Zero-range trimers of two identical ¹⁷⁴Yb bosons and one ¹⁶⁸Er atom

Two identical ¹⁷⁴Yb bosons and one ¹⁶⁸Er atom are at rest in the continuum, with orbital angular momentum L = 0. Units are such that ħ²/2m = 28/29 and 1. The ¹⁷⁴Yb–¹⁶⁸Er pairs alone have zero-range s-wave forces, which act only while the third particle's wave number q is below Λ = 1. The scattering length is a = −50, −200, −3000, ∞, 5000, 200 or 40. Enclose the trimers' energies E = −B.

Bounds and ranges are rounded outwards (lower ends down, upper ends up), with λ rounded up. Percentage excesses come from the printed bounds.

Counting levels. Below the dimer threshold, the number of levels under −B equals the number of eigenvalues above 1 of the Skorniakov–Ter-Martirosian kernel K(q, q′) on 0 < q < Λ (Birman–Schwinger). With k = ħ²/2m, a pair ij and its spectator l have kinetic energy κp² + νq², where κ = kᵢ + kⱼ and ν = kₗ + kᵢkⱼ/κ, and d(q) is the pair's inverse scattering amplitude. Passing a particle k from a pair κ to a pair κ′ contributes w/(π sin φ) times the Legendre function Q₀(z) = artanh(1/z), where sin φ = k/√(κκ′) and w counts the exchanges:
¹⁷⁴Yb–¹⁶⁸Er has κ = 57/29 and ν ≈ 1.457, so d(q) = √(0.7412q² + (29/57)B) − 1/a;
w = 1 and sin φ ≈ 0.5088 give K ≈ 0.6256 Q₀[((57/29)q² + (57/29)q′² + B)/(2qq′)]/√(d(q) d(q′)).
These decimals are rounded, and everything is calculated from the unrounded κ, ν and sin φ.

Scale invariance. At B = 1/a = 0 and without the cut-off, K multiplies q^(is − 1/2) by 2w sinh(φs)/[s sin 2φ cosh(πs/2)]. At s = 0 and φ ≈ 0.53376 this becomes 2wφ/sin 2φ, which is at most λ = 1.219. It falls to 1 at s₀ ∈ [0.42301, 0.42302], so when every a is infinite there is an Efimov tower, with energy ratios tending to exp(2π/s₀) ≈ 2.8×10⁶. Since Q₀ is positive and falls as B grows, Schur's test rules out levels below −B if d(q) ≥ λq√(ν/κ) for all q < Λ. Take a = ∞. The worst q is Λ, so B ≤ κ(λΛ√(ν/κ) + 1/a)² − νΛ² ≤ 0.708.

Sharper tests. A trace of K² or K⁴ below 1 also excludes levels. For two-sided bounds, K is interpolated at n Gauss points on each of about 12 panels (more at shallower depths). Analyticity bounds the error in the Hilbert–Schmidt norm by a δ ∝ 3⁻ⁿ, and no eigenvalue moves by more. For the lowest level:
test | B ≥ | B ≤ | its excess over the best lower bound | time
Schur's test | – | 0.708 | 4.8×10⁶% | <0.01 s
tr K² < 1 | – | 0.000448 | 2954% | 0.05 s
tr K⁴ < 1 | – | 4.09×10⁻⁵ | 179% | 0.06 s
n = 7, δ ≈ 0.21 | – | 0.00649 | 44146% | 0.04 s
n = 10, δ ≈ 0.0079 | 9.6×10⁻⁶ | 2.2×10⁻⁵ | 50% | 0.1 s
n = 14, δ ≈ 9.8×10⁻⁵ | 1.45×10⁻⁵ | 1.48×10⁻⁵ | 0.90% | 0.2 s
n = 19, δ ≈ 4.0×10⁻⁷ | 1.46681×10⁻⁵ | 1.46691×10⁻⁵ | 0.0068% | 0.3 s
At that level K's largest eigenvalues in size are about 1.000, 0.614, 0.333, 0.176 and 0.093; all but the 1 are slack in the traces. As the depth below threshold shrinks, the three highest eigenvalues rise (uncertified; the trace runs over all, unrounded):
depth | first | second | third | tr K²
0.001 | 0.8429 | 0.3724 | 0.1479 | 0.8751
0.0001 | 0.9430 | 0.5136 | 0.2479 | 1.232
1×10⁻⁵ | 1.009 | 0.6319 | 0.3502 | 1.590
1×10⁻⁶ | 1.055 | 0.7279 | 0.4470 | 1.948
1×10⁻⁷ | 1.088 | 0.8051 | 0.5349 | 2.306
1×10⁻⁹ | 1.130 | 0.9173 | 0.6811 | 3.022
1×10⁻¹¹ | 1.154 | 0.9916 | 0.7917 | 3.739

The spectrum, with n = 19 (14 for the last column) and up to five levels. Depths are measured from the threshold.
a | threshold B | depths of the levels | any other is shallower than
−50 | 0 | none found | 1×10⁻¹¹
−200 | 0 | none found | 1×10⁻¹¹
−3000 | 0 | [7.682×10⁻⁶, 7.683×10⁻⁶] | 1×10⁻¹¹
∞ | 0 | [1.466×10⁻⁵, 1.467×10⁻⁵] | 1×10⁻¹¹
5000 | 7.862×10⁻⁸ | [1.943×10⁻⁵, 1.944×10⁻⁵]; [1.256×10⁻⁸, 1.257×10⁻⁸] | 1×10⁻¹¹
200 | 4.914×10⁻⁵ | [0.0001954, 0.0001955] | 5×10⁻⁹
40 | 0.001228 | [0.001526, 0.001527] | 1×10⁻⁷
At a = −3000 the trimer is Borromean, as no pair binds.